Casimir bounds for Cu₆Mn₂ as a singly bridged double cubane

Sites 1, 2, 3, 6, 7, 8 are Cu²⁺ (s = 1/2); sites 4, 5 are Mn²⁺ (s = 5/2). H = Σ J Sᵢ·Sⱼ over 13 bonds (model values, cm⁻¹):
J = 30 on 1–2, 1–3, 2–3, 6–7, 6–8, 7–8
J = 20 on 1–4, 2–4, 3–4, 5–6, 5–7, 5–8
J = 2 on 4–5
Bound E₀, the lowest of its 2304 energies, by splitting H into solvable pieces.

Bounds are rounded outwards (lower ones down, upper ones up). Gaps, the slack and its shares come from the printed numbers.

If H is a sum of pieces, E₀ is at least the sum of their lowest eigenvalues. S(A) sums the spins on the sites A, so S(A)² = Σ s(s+1) + 2Σ Sᵢ·Sⱼ. Two such spins of sizes a and b, coupled to c (written a ⊗ b → c), have S(A)·S(B) = [c(c+1) − a(a+1) − b(b+1)]/2. Images are under the 72 symmetries generated by (2 3), (7 8), (6 7), (1 2) and (1 6)(2 7)(3 8)(4 5).

Minimizing each bond, E₀ ≥ −6×30×(1/2)×(1/2 + 1) − 6×20×(1/2)×(5/2 + 1) − 2×(5/2)×(5/2 + 1) = −362.5. That would need S₄·S(1,2,3,5) = −3×1.75 − 8.75 = −14, below its minimum −12.5.

A star is a site with some of its neighbours. A linear program shares the couplings among stars:
  S₄·S(1,2,3,5) ≥ −(5/2)×(4 + 1) = −12.5; likewise S₅·S(4,6,7,8)
  15 S₁·S(2,3,4) ≥ −15×(1/2)×(7/2 + 1) = −33.75; likewise S₂·S(1,3,4), S₃·S(1,2,4), S₆·S(5,7,8), S₇·S(5,6,8) and S₈·S(5,6,7)
  4 S₄·S(1,2,3) ≥ −4×(3/2)×(5/2 + 1) = −21; likewise S₅·S(6,7,8)
Pairs in several pieces get their full J: 2×15 = 30 on 1–2; 15 + 4 + 1 = 20 on 1–4; 2×1 = 2 on 4–5 (and pairs equivalent by symmetry). So E₀ ≥ −2×12.5 − 6×33.75 − 2×21 = −269.5. No weights do better: ⟨Sᵢ·Sⱼ⟩ = −0.25 on 1–2, 1–3, 2–3, 6–7, 6–8, 7–8; −1.75 on 1–4, 2–4, 3–4, 5–6, 5–7, 5–8; −7.25 on 4–5 obeys all such inequalities at this energy. But it makes S(1,2,3,4)² = 11 + 2×(−3×0.25 − 3×1.75) = −1, below its minimum 2.

Adding triangles and tetrahedra:
  10 S(1,2,3,4)² ≥ 10×1×2 = 20; likewise S(5,6,7,8)²
  5 S(1,2,3)² ≥ 5×(1/2)×(3/2) = 3.75; likewise S(6,7,8)²
  2 S₄·S₅ ≥ −2×(5/2)×(5/2 + 1) = −17.5
Pairs in several pieces get their full J: 20 + 10 = 30 on 1–2 (and pairs equivalent by symmetry). Subtract the squares' s(s+1) terms, 90×0.75 + 20×8.75 = 242.5. So E₀ ≥ 2×20 + 2×3.75 − 17.5 − 242.5 = −212.5. Bicliques such as S(1,2)·S(3,4) gain nothing.

S(A)², S(B)² and S(A)·S(B) commute, so mixed pieces are solvable too, bonded or not:
  S₄·S(1,2,3,5) ≥ −(5/2)×(4 + 1) = −12.5; likewise S₅·S(4,6,7,8)
  19 S₄·S(1,2,3) + 15 S(1,2,3)² is least at 5/2 ⊗ 3/2 → 1: 19×(−5.25) + 15×3.75 = −43.5 [2 images]
Pairs in several pieces get their full J: 19 + 1 = 20 on 1–4; 2×1 = 2 on 4–5 (and pairs equivalent by symmetry). Subtract the squares' s(s+1) terms, 90×0.75 = 67.5. So E₀ ≥ −2×12.5 − 2×43.5 − 67.5 = −179.5.

Any state's mean energy bounds E₀ from above. A collinear state with 4, 6, 7, 8 down frustrates 1–2, 1–3, 2–3, 6–7, 6–8, 7–8 and gives −6×25 − 12.5 + 6×7.5 = −117.5. In a coupled state Sᵢ acts as gᵢS(A) (projection theorem), with g = 1 at first. Joining A to B adds the energy K times the product S(A)·S(B), where K = Σ J gᵢgⱼ over the bonds between them:
  Align S(1,2,3) to 3/2: g = 1/3, inner bonds 3×30×0.25 = 22.5.
  Align S(6,7,8) to 3/2: g = 1/3, inner bonds 3×30×0.25 = 22.5.
  S₅ with S(6,7,8), 5/2 ⊗ 3/2 → 1: product (2 − 8.75 − 3.75)/2 = −5.25, K = 3×20×(1/3) = 20, energy −105; g scales by (8.75 − 5.25)/2 = 7/4 and −3/4.
  S(1,2,3) with S₄, 3/2 ⊗ 5/2 → 1: product (2 − 3.75 − 8.75)/2 = −5.25, K = 3×20×(1/3) = 20, energy −105; g scales by (3.75 − 5.25)/2 = −3/4 and 7/4.
  S(1,2,3,4) with S(5,6,7,8), 1 ⊗ 1 → 0: product (0 − 2 − 2)/2 = −2, K = 2×(7/4)×(7/4) = 6.125, energy −12.25.
So E₀ ≤ 2×22.5 − 2×105 − 12.25 = −177.25, with S = 0.

method | certified E₀ | relative gap to −177.450
13 bonds | ≥ −362.50 | 104%
+ 46 stars | ≥ −269.50 | 52%
+ 10 triangles and tetrahedra | ≥ −212.50 | 20%
+ 6 bicliques | ≥ −212.50 | 20%
4 pieces as above | ≥ −179.50 | 1.2%
SDP, ⟨O†O⟩ ≥ 0 for O linear in the spins (5 moments, <0.1 s) | ≥ −201.67 | 14%
SDP, O quadratic (25 moments, <0.1 s) | ≥ −177.464 | 0.0079%
collinear | ≤ −117.50 | 34%
coupled | ≤ −177.25 | 0.11%
diagonalization (blocks ≤ 63, <0.1 s) | −177.451 to −177.450 | 0

Uncertified ⟨Sᵢ·Sⱼ⟩, averaged over images, in the ground state (coupled state in brackets): 0.25 (0.25) on 1–2, −1.75 (−1.75) on 1–4, −6.32 (−6.13) on 4–5. The last split's slack, −177.45 + 179.5 = 2.05, divides among its pieces by how far their means in that state (from unrounded correlations) exceed their minima:
piece | mean | minimum | share with images
S₄·S(1,2,3,5) | −11.57 | −12.5 | 91%
19 S₄·S(1,2,3) + 15 S(1,2,3)² | −43.407 | −43.5 | 9%

Diagonalization finds S = 0 for the ground state. It puts other total spins, led by 1, above −172.11, so at least 5.34 cm⁻¹ higher.